Raising a lower bound a few operators at a time: one C–H σ bond and two lone pairs of the molecule C=NN=C

The molecule C₂H₄N₂ (SMILES C=NN=C, with its heavy atoms numbered from the left). Bond lengths in Å: C4–H8 1.09. We keep 6 electrons in 4 atom-centred combinations of RHF/6-31G orbitals, and freeze the other 24. They are 1 = sp(C4→H8), 2 = s(H8), 3 = sp(N2), 4 = sp(N3).

Let a_p and b_p remove an up and a down electron from orbital p, and E_pq = a_p†a_q + b_p†b_q. Then H = Σ h_pq E_pq + ½ Σ (pq|rs) (E_pq E_rs − δ_qr E_ps) is defined by these rounded integrals, with h_pq = h_qp and (pq|rs) = (qp|rs) = (rs|pq). Any others are set to zero. That can drop small repulsion integrals, apart from their mean field, which we add to h. With that and the rounding, this H is only a model of the active space. Energies are in millihartree.
h11 = −2072, h22 = −1695, h33 = −2316, h44 = −2410, h12 = −429, h13 = 7, h14 = 109, h23 = −4, h24 = −25
(11|11) = 817, (11|22) = 498, (11|33) = 221, (11|44) = 302, (22|22) = 813, (22|33) = 187, (22|44) = 213, (33|33) = 723, (33|44) = 326, (44|44) = 740
(12|12) = 13, (13|13) = 2, (14|14) = 3, (34|34) = 3
(11|12) = 3, (11|14) = 11, (11|23) = −2, (11|24) = −8, (22|12) = 21, (22|14) = 5, (22|23) = −6, (22|24) = −15, (33|34) = −3, (44|12) = −9, (44|24) = −3, (44|34) = −3

E₀ is the lowest energy of this finite-basis H for N↑ = 3 up and N↓ = 3 down electrons. Write u_p = a_p†a_p and d_p = b_p†b_p for the occupations. ⟨H⟩ is linear in the moments, the expectation values of normal-ordered products, which make up the reduced density matrices (RDMs). As H is real, we can take the state to be real, so that a product and its adjoint have the same moment. We also average every state over exchanging up and down, so that ⟨d1⟩ = ⟨u1⟩ and so on. Minimizing ⟨H⟩ over all values of the moments that meet a chosen set of necessary conditions is a semidefinite program, and gives a lower bound (the variational 2-RDM method, or bootstrap).

The N-representability conditions that we impose are:
- Sum rules: ⟨(N↑ − 3)X⟩ = ⟨(N↓ − 3)X⟩ = 0, where X is 1, a_p†a_q or b_p†b_q.
- Box bounds: a product of occupations has a moment between 0 and 1, and any other moment is within ±0.5.
- ⟨A†A⟩ ≥ 0 for each single operator A that is a product of one or two creators or annihilators.
- The square O†O has ⟨O†O⟩ ≥ 0 for every real combination O of the operators in a chosen basis, so that their moment matrix ⟨A†B⟩ is positive semidefinite. It has a block for each way of changing N↑ and N↓, up to exchanging them: a†a (with b†b and 1), a†b, aa, ba, a†a†, a†b†, a and a†. Complete blocks give the P (pair), Q (hole pair) and G (particle–hole) conditions. With only two holes, Q alone would already be exact.

This H is small enough to diagonalize, so we do that first. To make a trial state, we take the main kets of the exact lowest state, and optimize and round their amplitudes. This trial state, which we don't normalize, gives an upper bound. In its kets, pq creates the singlet pair a_p†b_q† + a_q†b_p†, and pp creates a_p†b_p†.
ψ = 500|12 33 44⟩ + 478|11 33 44⟩ + 364|22 33 44⟩ + 94|11 24 33⟩ − 75|14 22 33⟩ + 11|11 22 33⟩ + 7|11 23 44⟩ − 7|13 22 44⟩
Its energy is U ≈ −8871.800, and its correlation energy, counted from the determinant of its most occupied natural orbitals, is 13.9. The orbitals hold 1.13, 0.91, 2.00 and 1.97 electrons, each rounded separately. By the gap we mean U minus the lower bound, and by a gain or loss a rise or fall of the lower bound. We also solve with complete blocks beforehand, and use that bound and E₀ to judge our progress and decide when to stop.

We start with an empty basis. The bound is then −9481.

At each step we look for single operators or small groups that would rule out the current minimizer, and shortlist them, mainly by cheap estimates that use ψ. We try each candidate by solving again, and keep the one that raises the bound most per operator. Those that we show or work through are picked afterwards: the winner, and a sample that favours large gains and violations. Choices are made before rounding, and ties or very near ties are broken arbitrarily. Gains, losses and computed bounds follow from the rounded gaps, so a very small gain or loss shows as zero. Moments, matrix entries, weights and other diagnostics are each rounded from unrounded values, so they can disagree in the last digits, or show as zero when small. Numbers are computed in floating point unless they are called proved. Proved bounds are rounded outwards, and the windows between them come from the printed numbers, as do percentages. By the minimizer we mean the optimal moments, taken near their analytic centre if they aren't unique.

In tables, O combines the new operators, and perhaps some already in the basis, so that its square has a negative average at the minimizer.

Steps 1 to 12, showing only what we keep:
step | gap | add | O | ⟨O†O⟩ | in ψ | gain
1 | 609 | a1†, a4† | a4† − 0.6 a1† | −0.42 | 0.072 | 194
2 | 415 | a2† | a4† + 0.6 a2† | −0.40 | 0.10 | 62
3 | 353 | a3† | a3† − 0.6 a1† | −0.42 | 0.15 | 22
4 | 331 | b1a1, b2a1, b4a1 | b1a1 − 0.7 b2a1 + 0.7 b4a1 | −1.4 | 0.18 | 54
5 | 276.5 | b2a2 | b1a1 + b2a2 | −1.0 | 0.83 | 65.7
6 | 210.8 | b2a4 | b2a2 − 0.6 b2a4 | −0.38 | 0.27 | 35.8
7 | 175.0 | b1a2 | b1a1 − 0.9 b2a1 − 0.9 b1a2 | −0.83 | 0.22 | 25.5
8 | 149.5 | b2a3 | b2a2 − 0.6 b2a3 | −0.39 | 0.32 | 8.8
9 | 140.7 | a2†b1, a2†b2 | a2†b1 − 0.6 a2†b2 | −0.15 | 0.049 | 33.4
10 | 107.3 | a1†b2 | a1†b2 + 0.6 a2†b2 | −0.061 | 0.0050 | 8.2
11 | 99.1 | a1†b1 | a1†b2 − 0.7 a1†b1 | −0.069 | 0.010 | 12.9
12 | 86.2 | a2†b4 | a2†b1 − 0.7 a2†b2 + 0.3 a2†b4 | −0.060 | 0.029 | 10.0

The dual solution is a certificate: it writes ⟨H⟩ as the bound plus nonnegative terms, such as weighted squares. A term's slack is its value in ψ, so the slacks add up to the gap and show where the bound, or ψ, falls short. In a tight certificate, an operator's square can therefore have a large weight only if the operator nearly annihilates ψ. A certificate's split into squares isn't unique, so squares that we quote in different places can come from different splits.

Step 13. The gap is 76.2. We try 27 candidates, and show 12.
Slack in each block or other part of the certificate, leaving out any that rounds to zero: box bounds 58, a†b 6, ba 11, a† 1.
(a) The minimizer has ⟨a1†b4†b1a4⟩ = −0.5 (0.01 in ψ; coefficient 6 in ⟨H⟩, counting every term with this moment), ⟨a1†b2†b1a4⟩ = 0.16 (−0.04 in ψ; coefficient 0 in ⟨H⟩), ⟨d2a1†a4⟩ = −0.24 (−0.03 in ψ; coefficient 20 in ⟨H⟩), ⟨u1d2⟩ = 0.32, ⟨u1d4⟩ = 0.54, ⟨u2d4⟩ = 0.46, ⟨d1a2†a4⟩ = 0.20, ⟨d4a1†a2⟩ = 0.5 and ⟨a1†b4†b2a4⟩ = −0.21. For O = b1a4 − 0.8 b2a1 − 0.8 b2a4 + 0.6 b4a1,
⟨O†O⟩ = 1.36⟨u1d4⟩ + 0.64⟨u1d2⟩ + 0.64⟨u2d4⟩ − 1.6⟨a1†b2†b1a4⟩ − 1.6⟨d4a1†a2⟩ + 1.2⟨a1†b4†b1a4⟩ + 1.28⟨d2a1†a4⟩ − 0.96⟨d1a2†a4⟩ − 0.96⟨a1†b4†b2a4⟩ = 1.23 (diagonal) − 1.95 (cross terms) = −0.72, against 0.46 in ψ.
Adding b1a4 would constrain ⟨a1†b4†b1a4⟩ and ⟨d4a1†a2⟩, whose box-bound terms have slack 3 + 1 = 4. It gains 10.1.
(b) The minimizer has ⟨u1⟩ = 0.56, ⟨u4⟩ = 0.97, ⟨u1d1⟩ = 0.25 and ⟨u4d4⟩ = 0.94. For O = a4†b4 − 0.8 a1†b1,
⟨O†O⟩ = [⟨u4⟩ − ⟨u4d4⟩] + 0.64[⟨u1⟩ − ⟨u1d1⟩] + 1.6⟨a1†b4†b1a4⟩ = 0.03 + 0.20 − 0.80 = −0.57, against 0.21 in ψ.
Adding a4†b4 would constrain ⟨d4a2†a4⟩ and ⟨a1†b4†b1a4⟩, whose box-bound terms have slack 5 + 3 = 8. It gains 8.2.
(c) The minimizer has ⟨d1a2†a3⟩ = 0.5 (0.00 in ψ; coefficient −8 in ⟨H⟩) and ⟨u1d3⟩ = 0.56. For O = a3†b1 + 0.8 a2†b1,
⟨O†O⟩ = [⟨u1⟩ − ⟨u1d3⟩] + 0.64[⟨u1⟩ − ⟨u1d2⟩] − 1.6⟨d1a2†a3⟩ = 0.00 + 0.15 − 0.80 = −0.65, against 0.16 in ψ.
Adding a3†b1 would constrain ⟨d1a2†a3⟩, whose box-bound term has slack 4. It gains 9.0.
Gains from other candidates: b2†b1 and b4†b1 → 12.0; a1†b4 → 7.2; a3†b2 → 7.9; a4†b2 → 9.4; a4†b3 → 0.4; a2a1 and a4a1 → 12.0; b4a2 → 8.5; b1a3 → 0.6; a1†a2† and a1†a4† → 12.1.
We keep b1a4, which takes a pair from sp(C4→H8) and sp(N3). The operator b1a4 − 1.1 b2a4 takes an electron from the antibonding combination of sp(C4→H8) and s(H8), φ1 − 1.1φ2 (where φ_p is orbital p), which holds only 0.02 down electrons. So its square averages to only 0.053 in ψ, against 0.55 for b1a4 alone. The new certificate has b1a4 in the square of b2a2 − 0.88 b2a1 − 0.39 b2a4 + 0.29 b1a4 + …, with weight 162, and its cross terms with b1a4 supply all of the coefficient −36 of ⟨d4a1†a2⟩ in ⟨H⟩.

Step 14. The gap is 66.1. We try 26 candidates, and show 10.
The off-diagonal moments that lower the minimizer's energy most, relative to ψ, are ⟨u1a2†a4⟩ = 0.5 (0.09 in ψ; coefficient −32 in ⟨H⟩), ⟨u2a1†a4⟩ = −0.5 (−0.08 in ψ; coefficient 20 in ⟨H⟩), ⟨d4a2†a4⟩ = 0.5 (0.09 in ψ; coefficient −12 in ⟨H⟩) and ⟨d2a2†a3⟩ = 0.21 (0.00 in ψ; coefficient −24 in ⟨H⟩).
The minimizer has ⟨d1a1†a4⟩ = 0.04 (−0.05 in ψ; coefficient 44 in ⟨H⟩). For A = a1†b1, B = a1†b4, C = a2†b2 and D = a2†b4,
⟨A†A⟩ = ⟨u1⟩ − ⟨u1d1⟩ = 0.297
⟨A†B⟩ = ⟨a1†a4⟩ − ⟨d1a1†a4⟩ = −0.124, ⟨B†B⟩ = ⟨u4⟩ − ⟨u1d4⟩ = 0.433
⟨A†C⟩ = −⟨a1†b2†b1a2⟩ = −0.288, ⟨B†C⟩ = −⟨a1†b2†b4a2⟩ = −0.021, ⟨C†C⟩ = ⟨u2⟩ − ⟨u2d2⟩ = 0.299
⟨A†D⟩ = −⟨a1†b2†b1a4⟩ = 0.009, ⟨B†D⟩ = −⟨d4a1†a2⟩ = −0.458, ⟨C†D⟩ = ⟨a2†a4⟩ − ⟨d2a2†a4⟩ = 0.096, ⟨D†D⟩ = ⟨u4⟩ − ⟨u2d4⟩ = 0.53
So O = A + 0.8B + 0.8C + 0.5D has ⟨O†O⟩ = −0.069, against 0.021 in ψ.
Adding a1†b4 gains 1.1.
Other candidates:
add | O | ⟨O†O⟩ | in ψ | gain
a2†a1, a4†a1 | a4†a1 + 0.6 a2†a1 | −0.39 | 0.10 | 12.8
b2†b1, b4†b1 | b4†b1 + 0.6 b2†b1 | −0.39 | 0.10 | 12.8
a2†b3 | a2†b1 + 0.7 a1†b1 + 0.5 a2†b3 | −0.20 | 0.16 | 2.8
a3†b1 | a3†b1 + 0.8 a2†b1 | −0.64 | 0.16 | 7.6
a3†b4 | a3†b4 + 0.8 a1†b2 | −0.41 | 0.10 | 2.1
a4†b4 | a4†b4 − 0.7 a1†b1 − 0.7 a2†b1 | −1.1 | 0.01 | 6.6
a2a1, a4a1 | a2a1 − 0.6 a4a1 | −0.39 | 0.10 | 12.8
b3a1 | b2a1 − b3a1 − 0.7 b4a1 | −0.75 | 1.1 | 3.5
a1†a2†, a1†a4† | a1†a2† − a1†a4† | −0.81 | 0 | 12.9
We keep a3†b1, which moves an electron from sp(C4→H8) to sp(N2) and flips its spin. Since a3†b1 puts an electron into the nearly full sp(N2), it nearly annihilates ψ, and its square averages to only 0.0001 there. The new certificate has a3†b1 in the square of a3†b1 + 0.06 a1†b2 + 0.015 a2†b1 + …, with weight 267, and its cross terms with a3†b1 supply all of the coefficient −8 of ⟨d1a2†a3⟩ in ⟨H⟩.

Step 15. The gap is 58.5. We try 24 candidates, and show 9.
(a) The minimizer has ⟨a1†b4†b1a4⟩ = −0.5 (0.01 in ψ; coefficient 6 in ⟨H⟩), ⟨u1⟩ = 0.56, ⟨u4⟩ = 0.98, ⟨u1d1⟩ = 0.27 and ⟨u4d4⟩ = 0.97. For O = a4†b4 − 0.8 a1†b1,
⟨O†O⟩ = [⟨u4⟩ − ⟨u4d4⟩] + 0.64[⟨u1⟩ − ⟨u1d1⟩] + 1.6⟨a1†b4†b1a4⟩ = 0.01 + 0.19 − 0.80 = −0.60, against 0.21 in ψ.
Adding a4†b4 would constrain ⟨d4a2†a4⟩ and ⟨a1†b4†b1a4⟩, whose box-bound terms have slack 5 + 0 = 5. It gains 7.9.
(b) The minimizer has ⟨u1a2†a4⟩ = 0.5 (0.09 in ψ; coefficient −32 in ⟨H⟩), ⟨u1u2⟩ = 0.02 and ⟨u1u4⟩ = 0.55. For O = b4†b1 + 0.6 b2†b1,
⟨O†O⟩ = [⟨u1⟩ − ⟨u1u4⟩] + 0.36[⟨u1⟩ − ⟨u1u2⟩] − 1.2⟨u1a2†a4⟩ = 0.01 + 0.19 − 0.60 = −0.40, against 0.10 in ψ.
Adding b2†b1 and b4†b1 would constrain ⟨u1a2†a4⟩, whose box-bound term has slack 13. They gain 12.8.
(c) The minimizer has ⟨d1a1†a4⟩ = 0.04 (−0.05 in ψ; coefficient 44 in ⟨H⟩). For A = a1†b1, B = a1†b4, C = a2†b1 and D = a2†b4,
⟨A†A⟩ = ⟨u1⟩ − ⟨u1d1⟩ = 0.296
⟨A†B⟩ = ⟨a1†a4⟩ − ⟨d1a1†a4⟩ = −0.123, ⟨B†B⟩ = ⟨u4⟩ − ⟨u1d4⟩ = 0.43
⟨A†C⟩ = −⟨d1a1†a2⟩ = −0.275, ⟨B†C⟩ = −⟨a1†b1†b4a2⟩ = 0.029, ⟨C†C⟩ = ⟨u1⟩ − ⟨u1d2⟩ = 0.25
⟨A†D⟩ = −⟨a1†b2†b1a4⟩ = 0.017, ⟨B†D⟩ = −⟨d4a1†a2⟩ = −0.466, ⟨C†D⟩ = ⟨a1†a4⟩ − ⟨d2a1†a4⟩ = −0.001, ⟨D†D⟩ = ⟨u4⟩ − ⟨u2d4⟩ = 0.53
So O = A + 0.9B + 0.8C + 0.7D has ⟨O†O⟩ = −0.12, against 0.031 in ψ.
Adding a1†b4 gains 1.7.
Gains from other candidates: a3†b3 → 1.9; a3†b4 → 2.3; a4†b1 → 8.5; a2a1 and a4a1 → 12.7; b3a3 → 0.0; a1†a2† and a1†a4† → 12.9.
We keep a4†b1, which moves an electron from sp(C4→H8) to sp(N3) and flips its spin. Since a4†b1 puts an electron into the nearly full sp(N3), it nearly annihilates ψ, and its square averages to only 0.010 there. The new certificate has a4†b1 in the square of a2†b1 + 0.61 a1†b1 + 0.47 a1†b2 + 0.07 a4†b1 + …, with weight 223, and its cross terms with a4†b1 supply all of the coefficient −32 of ⟨d1a2†a4⟩ in ⟨H⟩.

Step 16. The gap is 50.0. We try 23 candidates, and show 8.
Terms with most slack, taking at most one from each block: 32(0.5 − ⟨u1a2†a4⟩) has 13; 20(0.5 + ⟨u2a1†a4⟩) has 8; 12(0.5 − ⟨d4a2†a4⟩) has 5.
(a) The minimizer has ⟨a1†b3†b1a3⟩ = −0.5 (0.00 in ψ; coefficient 4 in ⟨H⟩), ⟨u1⟩ = 0.56, ⟨u3⟩ = 1.00, ⟨u1d1⟩ = 0.27 and ⟨u3d3⟩ = 1.00. For O = a3†b3 − 0.7 a1†b1,
⟨O†O⟩ = [⟨u3⟩ − ⟨u3d3⟩] + 0.49[⟨u1⟩ − ⟨u1d1⟩] + 1.4⟨a1†b3†b1a3⟩ = 0.00 + 0.14 − 0.70 = −0.56, against 0.14 in ψ.
Adding a3†b3 would constrain ⟨a1†b3†b1a3⟩, whose box-bound term has slack 2. It gains 2.0.
(b) The minimizer has ⟨u1a2†a4⟩ = 0.5 (0.09 in ψ; coefficient −32 in ⟨H⟩), ⟨u2⟩ = 0.45, ⟨u4⟩ = 0.98, ⟨u1u2⟩ = 0.02, ⟨u1u4⟩ = 0.55 and ⟨a2†a4⟩ = 0.09. For O = a1†a2† − a1†a4†,
⟨O†O⟩ = [1 − ⟨u1⟩ − ⟨u2⟩ + ⟨u1u2⟩] + [1 − ⟨u1⟩ − ⟨u4⟩ + ⟨u1u4⟩] − 2[⟨u1a2†a4⟩ − ⟨a2†a4⟩] = 0.01 + 0.01 − 0.82 = −0.80, against 0 in ψ.
Adding a1†a2† and a1†a4† would constrain ⟨u1a2†a4⟩, whose box-bound term has slack 13. They gain 13.1.
(c) The minimizer has ⟨a1†b1†b4a4⟩ = −0.5 (0.00 in ψ; coefficient 6 in ⟨H⟩) and ⟨u1d4⟩ = 0.55. For O = a4†b1 − 0.7 a1†b4,
⟨O†O⟩ = [⟨u1⟩ − ⟨u1d4⟩] + 0.49[⟨u4⟩ − ⟨u1d4⟩] + 1.4⟨a1†b1†b4a4⟩ = 0.01 + 0.21 − 0.70 = −0.48, against 0.23 in ψ.
Adding a1†b4 would constrain ⟨a1†b1†b4a4⟩, whose box-bound term has slack 3. It gains 4.5.
Gains from other candidates: a1†b3 → 3.8; a2†b3 → 0.8; a4†b4 → 6.0; a2a1 and a4a1 → 12.9; b1a3 → 1.2.
We keep a1†a2† and a1†a4†.

Step 17. The gap is 36.9. We try 26 candidates, and show 10.
(a) The minimizer has ⟨u2a1†a4⟩ = −0.5 (−0.08 in ψ; coefficient 20 in ⟨H⟩), ⟨u1⟩ = 0.56, ⟨u2⟩ = 0.45, ⟨u4⟩ = 0.98, ⟨u1u2⟩ = 0.02, ⟨u2u4⟩ = 0.44 and ⟨a1†a4⟩ = −0.09. For O = a1†a2† − a2†a4†,
⟨O†O⟩ = [1 − ⟨u1⟩ − ⟨u2⟩ + ⟨u1u2⟩] + [1 − ⟨u2⟩ − ⟨u4⟩ + ⟨u2u4⟩] − 2[⟨a1†a4⟩ − ⟨u2a1†a4⟩] = 0.01 + 0.01 − 0.82 = −0.80, against 0 in ψ.
Adding a2†a4† would constrain ⟨u2a1†a4⟩ and ⟨u4a1†a2⟩, whose box-bound terms have slack 8.3 + 0.7 = 9.0. It gains 9.0.
(b) The minimizer has ⟨a1†b3†b1a3⟩ = −0.5 (0.00 in ψ; coefficient 4 in ⟨H⟩), ⟨u3⟩ = 1.00, ⟨u1d1⟩ = 0.27 and ⟨u3d3⟩ = 1.00. For O = a3†b3 − 0.7 a1†b1,
⟨O†O⟩ = [⟨u3⟩ − ⟨u3d3⟩] + 0.49[⟨u1⟩ − ⟨u1d1⟩] + 1.4⟨a1†b3†b1a3⟩ = 0.00 + 0.14 − 0.70 = −0.56, against 0.14 in ψ.
Adding a3†b3 would constrain ⟨a1†b3†b1a3⟩, whose box-bound term has slack 2.0. It gains 2.0.
(c) For O = b4†b2 − 0.7 b1†b2,
⟨O†O⟩ = [⟨u2⟩ − ⟨u2u4⟩] + 0.49[⟨u2⟩ − ⟨u1u2⟩] + 1.4⟨u2a1†a4⟩ = 0.01 + 0.21 − 0.70 = −0.48, against 0.11 in ψ.
Adding b1†b2 and b4†b2 would constrain ⟨u2a1†a4⟩, whose box-bound term has slack 8.3. They gain 8.3.
Gains from other candidates: a1†b4 → 4.6; a2†b3 → 0.8; a3†b2 → 1.4; a4†b3 → 0.5; a2a1 and a4a2 → 8.2; b4a4 → 3.3; a1†a3† → 3.8.
We keep a2†a4†, which puts a pair into s(H8) and sp(N3).

Step 18. The gap is 27.89. We try 27 candidates, and show 10.
Slack by part: box bounds 21.9, single operators 0.2, a†b 1.6, ba 3.8, a† 0.4.
Terms with most slack: 12(0.5 − ⟨d4a2†a4⟩) has 5; 8.0(0.5 − ⟨u1a2†a3⟩) has 3.9; the square of b1a1 − 0.8 b2a2 + 0.46 b2a4 − 0.42 b1a2 + … with weight 41 has 3.1.
Off the diagonal, the energy is lowered most by ⟨d4a2†a4⟩ = 0.5 (0.09 in ψ; coefficient −12 in ⟨H⟩), ⟨u1a2†a3⟩ = 0.5 (0.01 in ψ; coefficient −8 in ⟨H⟩) and ⟨a1†b1†b4a4⟩ = −0.5 (0.00 in ψ; coefficient 6 in ⟨H⟩).
add | O | ⟨O†O⟩ | in ψ | gain
a3†a4, b3†b4 | a3†a4 + b3†b4 | −1.0 | <0.01 | 3.00
a1†b3 | a3†b1 − 0.7 a1†b3 | −0.49 | 0.21 | 3.58
a1†b4 | a4†b1 − 0.7 a1†b4 | −0.48 | 0.23 | 4.60
a4†b2 | a3†b1 − a4†b2 | −0.71 | 0.005 | 2.76
a4†b4 | a4†b4 + 0.6 a2†b4 | −0.39 | 0.10 | 5.84
b4a4 | b2a4 − 0.8 b1a1 − 0.8 b4a4 − 0.7 b1a4 | −0.66 | 0.62 | 3.31
a1†a3† | a1†a2† − a1†a3† | −1.0 | 0 | 3.81
a3†a4† | a2†a4† + a3†a4† | −1.0 | 0 | 3.81
a3†b4†, a4†b3† | a3†b4† + a4†b3† | −1.0 | 0 | 3.00
a4†b2†, a4†b4† | a4†b2† − a4†b4† | −0.80 | 0.012 | 4.84
We keep a4†b4, which flips the spin in sp(N3). To see why a4†b4 and a2†b4 go together, note that a4†b4|11 24 33⟩ = −a2†b4|11 33 44⟩. These kets have amplitudes 94 and 478 in ψ, so they cancel in a4†b4 + 0.2 a2†b4. Its square averages to 0.00071 in ψ, against 0.016 for a4†b4 alone. The new certificate has a4†b4 in the square of a4†b4 + 0.18 a2†b4 − 0.07 a2†b1 − 0.07 a1†b2 + …, with weight 33, and its cross terms with a4†b4 supply all of the coefficient −12 of ⟨d4a2†a4⟩ in ⟨H⟩.

Step 19. The gap is 22.05. We try 24 candidates, and show 10.
add | O | ⟨O†O⟩ | in ψ | gain
a3†a4, b3†b4 | a3†a4 + b3†b4 | −1.0 | <0.01 | 2.99
a1†b4 | a4†b1 − 0.7 a1†b4 | −0.48 | 0.23 | 3.84
a3†b2 | a3†b2 + 0.8 a1†b2 + 0.5 a2†b2 | −0.16 | 0.003 | 1.43
a3†b3 | a3†b3 − a4†b4 | −1.0 | 0.02 | 4.98
a3†b4 | a3†b4 + 0.7 a1†b2 | −0.23 | 0.077 | 0.60
b3a2 | b1a4 − b2a4 − 0.7 b3a2 − 0.4 b4a1 | −0.12 | 0.35 | 0.00
b1a3 | b2a3 − 0.7 b1a3 + 0.6 b2a4 | −0.18 | 0.22 | 0.70
a1†a3† | a1†a2† − a1†a3† | −1.0 | 0 | 3.81
a3†a4† | a2†a4† + a3†a4† | −1.0 | 0 | 3.81
a1†b1†, a3†b3†, a4†b4† | a3†b3† + a4†b4† + 0.9 a1†b1† | −2.7 | 0.13 | 8.00
We keep a3†b3, which flips the spin in sp(N2). The new certificate has a3†b3 in the square of a3†b3 − 0.34 a4†b4 − 0.22 a1†b1 + 0.13 a1†b2 + …, with weight 8.9, and its cross terms with a3†b3 supply all of the coefficient 6 of ⟨a3†b4†b3a4⟩ in ⟨H⟩.

Step 20. The gap is 17.07. We try 23 candidates, and show 10.
Slack by part: box bounds 12.0, single operators 0.2, a†b 1.2, ba 3.4, a† 0.3.
Terms with most slack: 8.0(0.5 − ⟨u1a2†a3⟩) has 3.9; 6.0(0.5 + ⟨a1†b1†b4a4⟩) has 3.0; 6.0(0.5 + ⟨a3†b3†b4a4⟩) has 3.0.
Off the diagonal, the energy is lowered most by ⟨u1a2†a3⟩ = 0.5 (0.01 in ψ; coefficient −8 in ⟨H⟩), ⟨a1†b1†b4a4⟩ = −0.5 (0.00 in ψ; coefficient 6 in ⟨H⟩), ⟨a3†b3†b4a4⟩ = −0.5 (0.00 in ψ; coefficient 6 in ⟨H⟩) and ⟨a1†a4⟩ = −0.090 (−0.084 in ψ; coefficient 436 in ⟨H⟩).
add | O | ⟨O†O⟩ | in ψ | gain
a3†a4, b4†b3 | a3†a4 + b4†b3 | −1.0 | 0.02 | 2.98
a4†a3, b3†b4 | a4†a3 + b3†b4 | −1.0 | 0.02 | 2.98
a1†b3 | a3†b1 − 0.7 a1†b3 | −0.48 | 0.21 | 3.43
a1†b4 | a4†b1 − 0.7 a1†b4 | −0.48 | 0.23 | 3.86
a3†b4 | a3†b4 + 0.7 a3†b3 + 0.6 a1†b2 | −0.43 | 0.057 | 3.15
a2a1, a3a1 | a2a1 − 0.6 a3a1 | −0.38 | 0.21 | 3.16
b4a4 | b1a1 − 0.6 b2a1 + 0.5 b4a4 | −0.20 | 0.30 | 2.97
a1†a3† | a1†a2† − a1†a3† | −1.0 | 0 | 3.81
a3†a4† | a2†a4† + a3†a4† | −1.0 | 0 | 3.81
a1†b1†, a3†b3†, a4†b4† | a3†b3† + a4†b4† + 0.9 a1†b1† | −2.7 | 0.13 | 8.00
We keep a1†b4, which moves an electron from sp(N3) to sp(C4→H8) and flips its spin. The operator a1†b4 + 0.9 a2†b4 puts an electron into the bonding combination of sp(C4→H8) and s(H8), φ1 + 0.9φ2, which already holds 0.99 up electrons. So its square averages to only 0.014 in ψ, against 0.43 for a1†b4 alone. The new certificate has a1†b4 in the square of a1†b2 − 0.65 a1†b1 − 0.31 a1†b4 − 0.18 a2†b4 + …, with weight 274, and its cross terms with a1†b4 supply −31 of the coefficient −36 of ⟨d4a1†a2⟩ in ⟨H⟩.

Step 21. The gap is 13.21. We try 23 candidates, and show 6.
add | O | ⟨O†O⟩ | in ψ | gain
a4†a3, b3†b4 | a4†a3 + b3†b4 | −1.0 | 0.02 | 2.97
a3†b4 | a3†b4 + 0.8 a1†b2 | −0.49 | 0.10 | 3.14
a4†b3 | a4†b3 + 0.7 a2†b1 | −0.37 | 0.15 | 2.88
b3a2 | b1a4 − 0.9 b2a4 − 0.7 b3a2 | −0.24 | 0.29 | 0.07
a1†a3† | a1†a2† − a1†a3† | −1.0 | 0 | 3.80
a3†a4† | a2†a4† + a3†a4† | −1.0 | 0 | 3.80
We keep a1†a3†, which puts a pair into sp(C4→H8) and sp(N2).

Step 22. The gap is 9.41. We try 23 candidates, and show 9.
Slack by part: box bounds 5.0, single operators 0.2, a†b 1.1, ba 2.6, a† 0.5.
Terms with most slack: 6.0(0.5 + ⟨a3†b3†b4a4⟩) has 3.0; the square of b1a1 − 0.65 b2a2 − 0.58 b1a2 + 0.31 b2a4 + … with weight 130 has 2.4.
Off the diagonal, the energy is lowered most by ⟨a3†b3†b4a4⟩ = −0.5 (0.00 in ψ; coefficient 6 in ⟨H⟩), ⟨a1†b1†b3a3⟩ = −0.5 (0.00 in ψ; coefficient 4 in ⟨H⟩) and ⟨a1†a4⟩ = −0.088 (−0.084 in ψ; coefficient 436 in ⟨H⟩).
add | O | ⟨O†O⟩ | in ψ | gain
a3†a4, b4†b3 | a3†a4 + b4†b3 | −1.0 | 0.02 | 2.97
a1†b3 | a3†b1 − 0.7 a1†b3 | −0.49 | 0.21 | 3.28
a2†b3 | a1†b4 + a2†b4 − 0.4 a2†b3 | −0.089 | 0.11 | 0.95
a3†b2 | a3†b2 + 0.8 a1†b2 + 0.5 a2†b2 | −0.17 | 0.003 | 1.38
a3†b4, a4†b3 | a3†b4 − a4†b3 | −1.0 | 0.02 | 6.40
a4†b3 | a4†b3 + 0.7 a2†b1 | −0.37 | 0.15 | 2.98
b1a3 | b2a3 − 0.7 b1a3 − 0.6 b4a1 | −0.18 | 0.26 | 0.70
b3a3 | b1a1 − 0.6 b2a1 + 0.4 b3a3 | −0.19 | 0.21 | 0.00
a3†b3†, a4†b4† | a3†b3† + a4†b4† | −1.0 | <0.01 | 3.00
We keep a1†b3, which moves an electron from sp(N2) to sp(C4→H8) and flips its spin. The new certificate has a1†b3 in the square of a1†b2 + 0.62 a2†b1 − 0.48 a1†b1 + 0.14 a3†b1 − 0.03 a1†b3 + …, with weight 518, and its cross terms with a1†b3 supply all of the coefficient 4 of ⟨a1†b1†b3a3⟩ in ⟨H⟩.

Step 23. The gap is 6.13. We try 23 candidates, and show 11.
Slack by part: box bounds 3.0, single operators 0.2, a†b 0.4, ba 2.4, a† 0.1.
(a) The minimizer has ⟨a3†b3†b4a4⟩ = −0.5 (0.00 in ψ; coefficient 6 in ⟨H⟩), ⟨u3⟩ = 1.00, ⟨u4⟩ = 0.98, ⟨u3d3⟩ = 1.00 and ⟨u4d4⟩ = 0.96. For O = a3†b3† + a4†b4†,
⟨O†O⟩ = [1 − 2⟨u3⟩ + ⟨u3d3⟩] + [1 − 2⟨u4⟩ + ⟨u4d4⟩] + 2⟨a3†b3†b4a4⟩ = 0.00 + 0.00 − 1.00 = −1.00, against less than 0.01 in ψ.
Adding a3†b3† and a4†b4† would constrain ⟨a3†b3†b4a4⟩, whose box-bound term has slack 3.0. They gain 3.00.
(b) The minimizer has ⟨u3d4⟩ = 0.98. For O = a3†b4 − a4†b3,
⟨O†O⟩ = [⟨u4⟩ − ⟨u3d4⟩] + [⟨u3⟩ − ⟨u3d4⟩] + 2⟨a3†b3†b4a4⟩ = 0.00 + 0.02 − 1.00 = −0.98, against 0.02 in ψ.
Adding a3†b4 and a4†b3 would constrain ⟨a3†b3†b4a4⟩, whose box-bound term has slack 3.0. They gain 5.17, and separately they gain 2.07 and 2.06.
Gains from other candidates: a3†a1 and b4†b2 → 1.09; a3†a4 and b4†b3 → 2.99; a3†b4 → 2.07; a4†b3 → 2.06; b4a2 → 0.10; b1a3 → 0.00; b4a4 → 0.12; a1†b4† and a3†b4† → 1.42; a2†b3† and a4†b1† → 1.09.
We keep a3†b4 and a4†b3. Note that a4†b3|11 24 33⟩ = a1†b3|12 33 44⟩. These kets have amplitudes 94 and 500 in ψ, so they cancel in a4†b3 − 0.19 a1†b3. Its square averages to 0.00005 in ψ, against 0.016 for a4†b3 alone. The new certificate has a4†b3 in the square of a1†b2 + 0.97 a2†b1 − 0.53 a4†b1 + 0.31 a4†b3 − 0.1 a1†b3 + …, with weight 122.

With 29 operators added, the bound is −8872.764 and the gap is 0.964. We stop here to keep the program small.

If a square averages to −v at the minimizer, forcing it up to zero should raise the bound by about kv²/2, where k is its stiffness. A new operator often gains more than that, since it allows other squares too. One extra solve gives the stiffness of every square: 1/k = gᵀ(∇²Φ)⁻¹g, where g is the gradient of that average with respect to the independent moments, and Φ = −μ Σ log det is the interior-point solver's barrier, summed over the blocks and scalar inequalities, at the central path's point with μ = gap/200. These estimates can be a poor guide, so we leave them out at steps where box bounds account for much of the gap, and out of a step's table, or its set of worked examples, if that has an estimate far above the gap.

To judge what completing one block would gain, we can add up kv²/2 over the negative eigenvectors that it would have at the last minimizer:
block | lowest eigenvalue | Σ kv²/2 | gain
a†a | −0.037 | <0.001 | 0.899
a†b | −0.038 | 0.001 | 0.771
aa | 0 | 0 | 0.000
ba | −0.015 | <0.001 | 0.071
a†a† | 0 | 0 | 0.000
a†b† | −0.038 | 0.013 | 0.952
Completing every block, which gives all of P, Q and G, would leave a gap of 0.012. Adding the T1 and T2 conditions as well, ⟨O†O + OO†⟩ ≥ 0 for every cubic O, would leave 0.012.

The sum-of-squares certificate for the conditions that we chose, rounded to rational numbers and verified in exact arithmetic, proves E₀ ≥ −8872.764. These are some of its main squares:
weight | operator | slack
889 | a2†b1 − 0.61 a2†b2 + 0.34 a1†b1 + 0.15 a2†b4 + … | 0.03
719 | a1†b2 − 0.46 a1†b1 + 0.26 a2†b2 − 0.05 a1†b4 + … | 0.05
608 | b2a1 − 0.77 b2a2 − 0.41 b1a2 + 0.18 b2a4 + … | 0.18
280 | a4† − 0.35 a1† − 0.14 a2† − 0.04 a3† | 0.16
116 | a4†b1 − 0.3 a1†b1 + 0.21 a4†b4 − 0.16 a4†b3 + … | 0.01
47 | b2a2 − 0.83 b1a2 − 0.24 b2a4 + 0.23 b1a4 + … | 0.08
The operator a2†b1 + 1.1 a1†b1 puts an electron into the bonding combination of s(H8) and sp(C4→H8), φ2 + 1.1φ1, which already holds 0.99 up electrons. So its square averages to only 0.0060 in ψ, against 0.27 for a2†b1 alone.

With the trial state, we have proved −8872.764 ≤ E₀ ≤ −8871.799, a window of 0.965, or 6.9% of ψ's correlation energy. Our earlier diagonalization gave E₀ ≈ −8871.812, so the lower bound is off by 0.952 and the upper by 0.013.